H, 2 bohr off the centre of a cavity of radius 10, m = 2: from a local energy fitted at a few configurations to a proof

An electron moves at distance a from a nucleus A of charge 1, fixed on the z axis at z = −1. Its distance from the point B on that axis at z = 1 is b, and a hard wall confines it to b ≤ 10. E is the lowest level with angular momentum 2 about the z axis. In atomic units
  H = −∇²/2 + V, with V = −1/a.
A large variational calculation gives E ≈ −0.003748 (computed). The task is to prove a lower bound without a basis set.

The configurations are |a − b| ≤ 2 ≤ a + b with b ≤ 10. Let c = (a² + b² − 4)/(2ab), the cosine of the angle between the directions to A and B. The lowest state is unique and has no nodes beyond those that its symmetry forces, so it is χ times a function of a and b, where χ = (x + iy)². As ∇²χ = 0, ∇²(χf) = χΔf, where Δf = ∇²f + 2∇χ·∇f/χ. Then
  |∇a|² = 1, |∇b|² = 1, ∇a·∇b = c, Δa = 6/a, Δb = 6/b.

The local energy of φ = χ exp(−S) is
  W = Hφ/φ = V + ΔS/2 − |∇S|²/2.
For any state ψ of this form, integration by parts gives ⟨ψ|H − W|ψ⟩ = ∫|∇ψ − ψ∇φ/φ|²/2 ≥ 0, so E ≥ inf W (Barta's inequality). Here S must be finite inside the region. It may have cusps, but no kink across a surface, which would add a delta function to W. It is easy to choose the coefficients that maximize the lowest W on a sample of configurations, but that proves nothing, since the optimum tends to push W down wherever it is not sampled. So minimize W numerically to find a counterexample, a simple configuration where W is lower, add it to the sample, and optimize again. The coefficients are rounded one at a time, optimizing the rest again. Rounding can lower W a little. The final bound is a round number just below inf W, and its gap to E comes from the printed numbers. Where W can diverge, the constraint is that its leading coefficient is not negative. Limits are for ε → 0⁺.

Take S = αa + β ln(100 − b²) + γ ln(10 + b²), for which
  W = (3α − 1)/a − α²/2 + 7γ/(10 + b²) − 2γb²/(10 + b²)² − 7β/(100 − b²) − 2βb²/(100 − b²)² − (2γb/(10 + b²) − 2βb/(100 − b²))²/2 − αc(2γb/(10 + b²) − 2βb/(100 − b²)).
The last term of S was picked by scanning about 40 simple ones, with constants sized from the variational wave function. That scan already optimized S over all configurations, and proved E ≥ −0.0085 with
  S = 0.334a − ln(100 − b²) − 0.03 ln(10 + b²).
Here the coefficients are found again from a sample, and the known optimum's gap to E sets how finely to round, and when to stop.

Begin with a sample of typical configurations, drawn at random from the variational wave function and moved to the nearest points of a coarse grid:
  a = 6, b = 5 (on the side of B): W = −α²/2 + 19αβ/150 − 19αγ/70 − 2β²/225 + 4βγ/105 − 2γ²/49 + α/2 − 23β/225 + 39γ/245 − 1/6
  a = 6.25, b = 5.75 (on the side of B): W ≈ −0.16 + 0.48α − 0.1193β + 0.1269γ − (0.7071α − 0.1151β + 0.179γ)² − (0.03873β − 0.0602γ)²
  a = 4, b = 5 (on the side of A): W = −α²/2 + 37αβ/300 − 37αγ/140 − 2β²/225 + 4βγ/105 − 2γ²/49 + 3α/4 − 23β/225 + 39γ/245 − 1/4
  a = 5.5, b = 5 (on the side of B): W = −α²/2 + 41αβ/330 − 41αγ/154 − 2β²/225 + 4βγ/105 − 2γ²/49 + 6α/11 − 23β/225 + 39γ/245 − 2/11
  a = 6.5, b = 5.5 (on the side of B): W ≈ −0.1538 + 0.4615α − 0.1128β + 0.1366γ − (0.7071α − 0.1068β + 0.1851γ)² − (0.03196β − 0.05539γ)²
  a = 4.5, b = 5 (on the side of A): W = −α²/2 + 11αβ/90 − 11αγ/42 − 2β²/225 + 4βγ/105 − 2γ²/49 + 2α/3 − 23β/225 + 39γ/245 − 2/9
  a = 5.5, b = 6.5 (on the side of A): W ≈ −0.18182 + 0.54545α − 0.14655β + 0.10302γ − (0.70711α − 0.1525β + 0.16855γ)² − (0.045624β − 0.050427γ)²
  a = 8.5, b = 7.5 (on the side of B): W ≈ −0.11765 + 0.35294α − 0.21878β + 0.080028γ − (0.70711α − 0.23673β + 0.15633γ)² − (0.052282β − 0.034526γ)²
The last four were added one at a time, because the fits to smaller samples overshot the computed E by too much.

Round 1. The best coefficients for the sample are about γ = −1.4, β = −2.87 and α = 0.334, and the lowest W in it is then 0.0203. That is above the computed E, so W must be lower somewhere else.
A counterexample is a = 8, b = 10 − ε (at the wall, on the axis, on the side of A), where
  ε²W → −β²/2 − β/2.
With these coefficients that is −2.7, so W → −∞. Add it to the sample.

Round 2. The best coefficients for the sample are about γ = −0.02, β = −1 and α = 0.33, and the lowest W in it is then −0.0056.
A counterexample is a = ε, b = 2 + ε (at A), where
  εW → 3α − 1.
With these coefficients that is −0.010, so W → −∞. Add it to the sample.

Round 3. The best coefficients for the sample are about γ = −0.02, β = −1 and α = 0.3334, and the lowest W in it is then −0.0058.
A counterexample is a = 9, b = 7 (on the axis, on the side of B), where
  W ≈ −0.1111 + 0.3333α − 0.1749β + 0.09049γ − (0.7071α − 0.1941β + 0.1678γ)².
With these coefficients that is −0.0088. Add it to the sample.

Round 4. The best coefficients for the sample are about γ = −0.063, β = −1 and α = 0.3334, and the lowest W in it is then −0.0065.
A counterexample is a = 2 + ε, b = ε (at B), where
  W → −0.5α² + 1.5α − 0.07β + 0.7γ − 0.5.
With these coefficients that is −0.0296. Add it to the sample.

Round 5. The best coefficients for the sample are about γ = −0.032, β = −1 and α = 0.3334, and the lowest W in it is then −0.0081.
A counterexample is a = 3, b = 1 (on the axis, on the side of B), where
  W ≈ −0.33333 + α − 0.070911β + 0.61983γ − (0.70711α − 0.014285β + 0.12856γ)².
With these coefficients that is −0.0093. Add it to the sample.

Round 6. The best coefficients for the sample are about γ = −0.03, β = −1 and α = 0.3334, and the lowest W in it is then −0.0082.
No configuration is much lower now. With S = 0.3334a − ln(100 − b²) − 0.03 ln(10 + b²), the inequality W ≥ −0.0085, with its denominators cleared, was verified rigorously for all configurations by Bernstein subdivision. That proves E ≥ −0.0085, which leaves a gap of 0.0048 to the computed E. This bound is the same as the one that the scan had already proved. Without rounding, the lowest W in the sample could reach −0.0082 (computed). So no coefficients can give more than about that, and the rest of the gap needs more terms.